How a potential on F polarizes the rest of HSF

HSF lies in the yz plane, with z pointing from S to F and H on the +y side. It has S–H = 1.36 Å, S–F = 1.65 Å and ∠HSF = 96°. Ĥ is the Coulomb Hamiltonian of 14 electrons (12 more are frozen) in 9 orbitals: 6a′² 7a′² 8a′² 2a″² 9a′² 10a′² 3a″² of Hartree–Fock (RHF) in cc-pVDZ, and the 2 virtual combinations closest to the STO-3G space. Its rounded integrals define a finite-basis problem, not the continuum one. Energies are in Eh, with totals counted from E(RHF) = −497.505 Eh. The Fock levels are 6a′ −1.594 (90% on F), 7a′ −0.977 (69% on S), 8a′ −0.695 (68% on F), 2a″ −0.675 (91% on F), 9a′ −0.652 (74% on F), 10a′ −0.518 (59% on S), 3a″ −0.394 (91% on S), 11a′ 0.244 (72% on S) and 12a′ 0.375. Percentages are uncertified weights of orbitals on atoms and, below, of vectors in excitations i → a of the RHF determinant (only the largest are listed).

ψ is the lowest of 302 ¹A′ states (in Cs), with energy E₀. Let O_b be the number of valence electrons on atom b, in Löwdin-orthogonalized projections of the valence STO-3G functions. Adding −εO_a to Ĥ, where a is F, changes ⟨O_b⟩ by εR_b to first order. Bound R_b, first when b is H. Bounds are rounded outwards. Widths are taken from the printed bounds; other table entries, intermediate steps and diagnostics use unrounded values.

As an exception, the self-response's ratio to the uncoupled one comes from the printed numbers. Its range is rounded outwards.

R_b = 2⟨f|K⁻¹|g⟩, where K = Ĥ − E₀, and f and g are the parts of O_aψ and O_bψ orthogonal to ψ. An untimed diagonalization, then verified, supplies ψ and the gap in K ⪰ Δ for each symmetry in which f has a part:
symmetry | states | lowest state | Δ | f consists of | ‖f‖ | ‖g‖ | ⟨f, g⟩
¹A′ | 301 | 62% 10a′ → 11a′ | 0.357 | 35% 9a′ → 11a′ and 22% 6a′ → 11a′ | 0.5884 | 0.6303 | −0.0209

For any x and y, with residuals r = f − Kx and s = g − Ky, J = ⟨f, y⟩ + ⟨x, s⟩ is off by ⟨r|K⁻¹|s⟩. As ‖2K⁻¹ − 1/Δ‖ ≤ 1/Δ, R_b lies in 2J + (⟨r, s⟩ ± ‖r‖‖s‖)/Δ (Barnsley–Robinson). With x = y = 0 this is (−0.02088 ± 0.5884×0.6303)/0.357 ≈ [−1.10, 0.99]. Taking x = f/ω, with f's mean excitation energy ω = 0.891, and y likewise, gives −0.0943 + (−0.0003545 ± 0.2421×0.1343)/0.357 ≈ [−0.19, 0.00]. Later rows make J stationary in larger spaces: the span of O_cψ over all atoms c, or excitations of the determinant. Widths are relative to the uncertified R_b = −0.102.
x and y | dimension | ms | 2J | centre shift | ± | R_b | relative width | R_a
x = y = 0 | 0 | 0.5 | 0 | −0.058 | 1.039 | [−1.10, 0.99] | 2050% | [0.00, 1.94]
x ∝ f, y ∝ g | 1 | 0.5 | −0.094 | −0.001 | 0.091 | [−0.19, 0.00] | 186% | [0.77, 1.11]
span of all O_cψ | 2 | 0.8 | −0.094 | −0.012 | 0.088 | [−0.20, −0.01] | 186% | [0.77, 1.11]
singles | 10 | 1 | −0.097 | −0.005 | 0.227 | [−0.33, 0.13] | 451% | [0.76, 1.31]
up to doubles | 75 | 2 | −0.107 | 0.018 | 0.12 | [−0.21, 0.04] | 245% | [0.85, 1.04]
up to triples | 195 | 3 | −0.10157 | 0.00011 | 0.00407 | [−0.1056, −0.0973] | 8.1% | [0.884, 0.901]

2J is no bound off the diagonal: it is too high in the row 'x ∝ f, y ∝ g' and too low in 'up to doubles'.

For all atoms, beside the uncertified sum over uncoupled RHF orbitals:
b | bonds from F | ⟨f, g⟩ | uncoupled | x ∝ f, y ∝ g | span of all O_cψ | up to triples | first of all the trial spaces to fix the sign
F | 0 | 0.3462 | 0.817 | [0.77, 1.11] | [0.77, 1.11] | [0.884, 0.901] | x ∝ f, y ∝ g
S | 1 | −0.3253 | −0.786 | [−1.03, −0.66] | [−1.01, −0.66] | [−0.801, −0.781] | x ∝ f, y ∝ g
H | 2 | −0.0209 | −0.031 | [−0.19, 0.00] | [−0.20, −0.01] | [−0.1056, −0.0973] | span of all O_cψ

Alternation of the sign with the number of bonds provably fails at H. By the best bounds on R_a, the self-response is 1.08 to 1.11 times the uncoupled one.